Two-sided bounds for a Dirac particle in the Gaussian well

In the continuum in three dimensions (ħ = c = 1, unit mass), the radial Dirac equations are G′ + κG/r = (1 + E − V)F and F′ − κF/r = (1 − E + V)G, with V = −1.4e^(−0.005r²). Bound the lowest level above −1 for κ = −1 (1s1/2), κ = −2 (2p3/2) and κ = 1 (2p1/2). Errors are relative to the binding energy 1 − E.

Bounds are rounded outwards (lower ones down, upper ones up). Errors come from the printed numbers.

Eliminating F shows that Q = ∫[(G′ + κG/r)²/(1 + E − V) + (1 − E + V)G²] dr vanishes on an eigenfunction. Its denominator is positive for E > −1, as V ≤ 0. Completing the square with any guess y(r) for −F/G gives Q ≥ ∫(1 + y²)(L − E)G² dr, where L = V + (1 − y² + y′ − 2κy/r)/(1 + y²). So E ≥ inf L. Since Q falls as E rises, any G with Q < 0 at a trial energy under 1 puts a level below it (Talman's minimax). Averages are taken in G². From a simple start, and with coefficients from convex optimization, each step adds the term that does best and can be rounded and proved in interval arithmetic, with near ties going to the shorter formula. A few of the others, picked by rank, are compared with it, using unrounded and uncertified optima. The tables give L at a few radii, the lower bound's error, and the time to round and prove it. Errors are measured from the middle of a validated node count's interval.

Take κ = −1 (1s1/2).
1. With y = 0.2, L = V + (0.96 + 0.4/r)/1.04 ≥ −0.288, tightest at r ≈ 3.1.
2. Adding r/√(100 + r²) removes 88% of the error. That gain would be 94% as large with e^(−0.1r) and 43% with 1/(2 + r). The constant drops out. With y = 0.6r/√(100 + r²), y′ + 2y/r = 1.2(150 + r²)/(100 + r²)^(3/2) and L ≥ −0.2353, tightest at r ≈ 3.8.
3. Adding r/(100 + r²) removes 91% of the error. That gain would be 74% as large with r/√(25 + r²) and under 1% with e^(−r). With y = 1.22r/√(100 + r²) − 6.5r/(100 + r²), y′ + 2y/r = 2.44(150 + r²)/(100 + r²)^(3/2) − 6.5(300 + r²)/(100 + r²)² and L ≥ −0.22904, tightest at r ≈ 0 and 4.4.
4. Adding r e^(−0.1r) removes 44% of the error. That gain would be 99.5% as large with r/√(4 + r²) and 77% with e^(−0.2r). With y = 1.262r/√(100 + r²) − 7.2r/(100 + r²) + 0.00323r e^(−0.1r), y′ + 2y/r = 2.524(150 + r²)/(100 + r²)^(3/2) − 7.2(300 + r²)/(100 + r²)² + 0.000323(30 − r)e^(−0.1r) and L ≥ −0.22878, tightest at r ≈ 1.8 and 4.4.
A node count gives −0.2284489 < E < −0.2284488.
step | L(0.7) | L(1.8) | L(3.2) | L(4.8) | L(7) | error | time
1 | 0.076 | −0.241 | −0.287 | −0.244 | −0.118 | 4.8% | 20 ms
2 | −0.2211 | −0.2265 | −0.2341 | −0.2314 | −0.1901 | 0.56% | 70 ms
3 | −0.22893 | −0.22870 | −0.22875 | −0.22895 | −0.22222 | 0.048% | 0.1 s
4 | −0.22842 | −0.22877 | −0.22870 | −0.22873 | −0.22370 | 0.027% | 0.2 s
G = r e^(−0.44r) has ⟨V⟩ ≈ −1.30093 and ⟨0.44²/(0.792 − V)⟩ ≈ 0.09279, whose sum is below −1.208, so E ≤ −0.208 (1.7%). G = r e^(−1.28√(r² + 100)) has ⟨V⟩ ≈ −1.31451199 and ⟨(1.28r/√(100 + r²))²/(0.77158 − V)⟩ ≈ 0.08608639, whose sum is below −1.22842, so E ≤ −0.22842 (0.0023%). The Schrödinger equation gives about −0.22725, rest mass included, which these bounds exclude even without the node count.

Take κ = −2 (2p3/2).
1. With y = 0.2, L = V + (0.96 + 0.8/r)/1.04 ≥ −0.178, tightest at r ≈ 3.9.
2. Adding r/√(400 + r²) removes 94% of the error. That gain would be 95% as large with r/(400 + r²). The constant drops out. With y = 1.13r/√(400 + r²), y′ + 4y/r = 4.52(500 + r²)/(400 + r²)^(3/2) and L ≥ −0.1241, tightest at r ≈ 4.3.
3. Adding r/(20 + r) removes 34% of the error. That gain would be 11% as large with r/√(1 + r²). With y = 1.33r/√(400 + r²) − 0.22r/(20 + r), y′ + 4y/r = 5.32(500 + r²)/(400 + r²)^(3/2) − 0.88(25 + r)/(20 + r)² and L ≥ −0.123, tightest at r ≈ 4.9.
A node count gives −0.1208439 < E < −0.1208438.
step | L(2) | L(2.9) | L(4.3) | L(6) | L(8) | error | time
1 | −0.065 | −0.154 | −0.174 | −0.118 | 0.003 | 5.1% | 10 ms
2 | −0.1202 | −0.1223 | −0.1241 | −0.1194 | −0.0992 | 0.29% | 50 ms
3 | −0.1196 | −0.1205 | −0.1226 | −0.1214 | −0.1081 | 0.19% | 0.1 s
G = r² e^(−0.56r) has ⟨V⟩ ≈ −1.24930 and ⟨0.56²/(0.898 − V)⟩ ≈ 0.14659, whose sum is below −1.102, so E ≤ −0.102 (1.7%). G = r² e^(−1.87√(r² + 225)) has ⟨V⟩ ≈ −1.26131503 and ⟨(1.87r/√(225 + r²))²/(0.87918 − V)⟩ ≈ 0.14049171, whose sum is below −1.12082, so E ≤ −0.12082 (0.0021%).

Take κ = 1 (2p1/2).
1. With y = −1.35/r + 0.2, y′ − 2y/r = 4.05/r² − 0.4/r and L ≥ −0.18, tightest at r ≈ 0 and 4.0.
2. Adding r/√(400 + r²) removes 98% of the error. That gain would be 98% as large with r/(400 + r²). With y = −1.28/r − 0.028 + 1.15r/√(400 + r²), y′ − 2y/r = 3.84/r² + 0.056/r − 2.3(200 + r²)/(400 + r²)^(3/2) and L ≥ −0.1299, tightest at r ≈ 2.4 and 5.2.
3. Adding r/(20 + r) removes 54% of the error. That gain would be 82% as large with e^(−0.05r). With y = −1.321/r + 0.01 + 1.74r/√(400 + r²) − 0.8603r/(20 + r), y′ − 2y/r = 3.963/r² − 0.02/r − 3.48(200 + r²)/(400 + r²)^(3/2) + 1.7206(10 + r)/(20 + r)² and L ≥ −0.12921, tightest at r ≈ 2.6 and 5.6.
A node count gives −0.1286310 < E < −0.1286309.
step | L(1) | L(2.7) | L(4.2) | L(5.9) | L(8) | error | time
1 | 0.040 | −0.141 | −0.178 | −0.130 | −0.005 | 4.6% | 80 ms
2 | −0.1159 | −0.1296 | −0.1294 | −0.1294 | −0.1189 | 0.11% | 0.1 s
3 | −0.12461 | −0.12920 | −0.12887 | −0.12916 | −0.12351 | 0.051% | 0.2 s
G = r² e^(−0.56r) has ⟨V⟩ ≈ −1.24930 and ⟨(3/r − 0.56)²/(0.89 − V)⟩ ≈ 0.13897, whose sum is below −1.11, so E ≤ −0.11 (1.7%). G = r² e^(−1.54√(r² + 144)) has ⟨V⟩ ≈ −1.26107344 and ⟨(3/r − 1.54r/√(144 + r²))²/(0.87138 − V)⟩ ≈ 0.13244296, whose sum is below −1.12862, so E ≤ −0.12862 (0.00097%).

Without the node counts, the best bounds above put E(−2) − E(−1) between 0.1054 and 0.1080, and E(1) − E(−2) between −0.0084 and −0.0056, which fixes the sign of this spin–orbit splitting.